Anisotropic chiral Rabi model: lowest level of a sector

A doublet (σz = ±1, σ₊ = σ₋† = |↑⟩⟨↓|) couples to untruncated oscillators a and b. In units of a's quantum,
H = a†a + 0.75b†b + 0.5σz + 0.4(aσ₊ + a†σ₋) + 1.5(b†σ₊ + bσ₋).
Enclose the lowest energy E among the states that H connects to |0,1,↓⟩ (no quanta in a, one in b).

Bounds are rounded outwards (lower ones down, upper ones up). Gaps, misses and percentage errors come from the printed numbers.

aσ₊ annihilates |0,1,↓⟩, and b†σ₊ and a†σ₋ alternately generate |0,1,↓⟩, |0,2,↑⟩, |1,2,↓⟩, |1,3,↑⟩, |2,3,↓⟩, …. In this chain d(n) = ⟨n|H|n⟩ and β(n) = ⟨n−1|H|n⟩², counting sites from 0.
|j,j+1,↓⟩: d(2j) = j + 0.75(j+1) − 0.5 = 1.75j + 0.25, β(2j) = 0.16j.
|j,j+2,↑⟩: d(2j+1) = j + 0.75(j+2) + 0.5 = 1.75j + 2, β(2j+1) = 2.25(j+2).
Thus d = 0.25, 2, 2, 3.75, 3.75, 5.5, 5.5, 7.25, … and β = 0, 4.5, 0.16, 6.75, 0.32, 9, 0.48, 11.25, ….

For any weight q > 0, a link can lower the energy by at most qψ(n)² + (β/q)ψ(n−1)², by a completed square. So H ≥ diag R, with R(n) = d(n) − q(n) − β(n+1)/q(n+1) and q(0) = 0. The weights q(2j) = j and q(2j+1) = 1.5(j+2) give
R(2j) = 1.75j + 0.25 − j − 1.5 = 0.75j − 1.25,
R(2j+1) = 1.75j + 2 − 1.5(j+2) − 0.16 = 0.25j − 1.16.
So R = −1.25, −1.16, −0.5, −0.91, 0.25, … and E ≥ R(0) = −1.25.

Now keep sites 0 to 4 exact. For the tail, q(2j) = 1.25j and q(2j+1) = 1.25(j+2) give
R(2j) = 1.75j + 0.25 − 1.25j − 1.8 = 0.5j − 1.55,
R(2j+1) = 1.75j + 2 − 1.25(j+2) − 0.128 = 0.5j − 0.628.
Beyond site 4, R(n) ≥ R(6) = −0.05 ≥ x = −1.199, so there the pivots of H − x, eliminated inwards by p(n) = d(n) − x − β(n+1)/p(n+1), are at least q(n). From q(5) = 5, rounding down:
p(4): 4.949 − 9/5 → 3.149
p(3): 4.949 − 0.32/3.149 → 4.847
p(2): 3.199 − 6.75/4.847 → 1.806
p(1): 3.199 − 0.16/1.806 → 3.11
p(0): 1.449 − 4.5/3.11 → 0.002
All are positive, so E ≥ −1.199. The state ψ = (50, −34, 8, −4) has Σψ² = 3736 and Σdψ² = 625 + 2312 + 128 + 60 = 3125, and the links subtract 2(1700√4.5 + 272√0.16 + 32√6.75) ≥ 7596.3, so ⟨H⟩ ≤ (3125 − 7596.3)/3736 ≤ −1.196.

The coupling lowers the level by S = d(0) − E ≈ 1.45. Each row is a separate certificate, whose pivots keep more digits than the worked ones.
last site kept | lower (pivots) | upper (chain cut there) | gap/S | time
1 | −1.211 | −1.169 | 0.029 | 3 ms
2 | −1.206 | −1.185 | 0.014 | 3 ms
3 | −1.19761 | −1.19706 | 3.8e-4 | 3 ms
4 | −1.19750 | −1.19733 | 1.2e-4 | 3 ms
6 | −1.19743742 | −1.19743682 | 4.1e-7 | 3 ms
7 | −1.1974372300 | −1.1974372222 | 5.4e-9 | 3 ms

The bound −1.25 misses by 3.6% of S, of which 78% is ⟨R⟩ − R(0) and 22% the dropped squares. Uncertified, ⟨a†a⟩ ≈ 0.0199, ⟨b†b⟩ ≈ 1.34 and ⟨σz⟩ ≈ −0.368.

Second-order perturbation theory about site 0 gives 0.25 − 4.5/1.75 ≈ −2.3214, which is too low by 78% of S. Fourth order adds (4.5/1.75²)(4.5/1.75 − 0.16/1.75) ≈ 3.6441, and the sum, 1.3227, is too high by 174% of S.

With the couplings scaled by λ, new round weights, and the miss and S taken from each row's upper bound:
λ | bound from the least R | E | its miss/S
0.25 | 0.0625 | [0.1014, 0.1015] | 26%
0.5 | −0.3125 | [−0.2540, −0.2539] | 12%
1.5 | −3.125 | [−2.258, −2.257] | 35%
2 | −5.38 | [−3.40, −3.39] | 55%
3 | −13.25 | [−6.10, −6.09] | 113%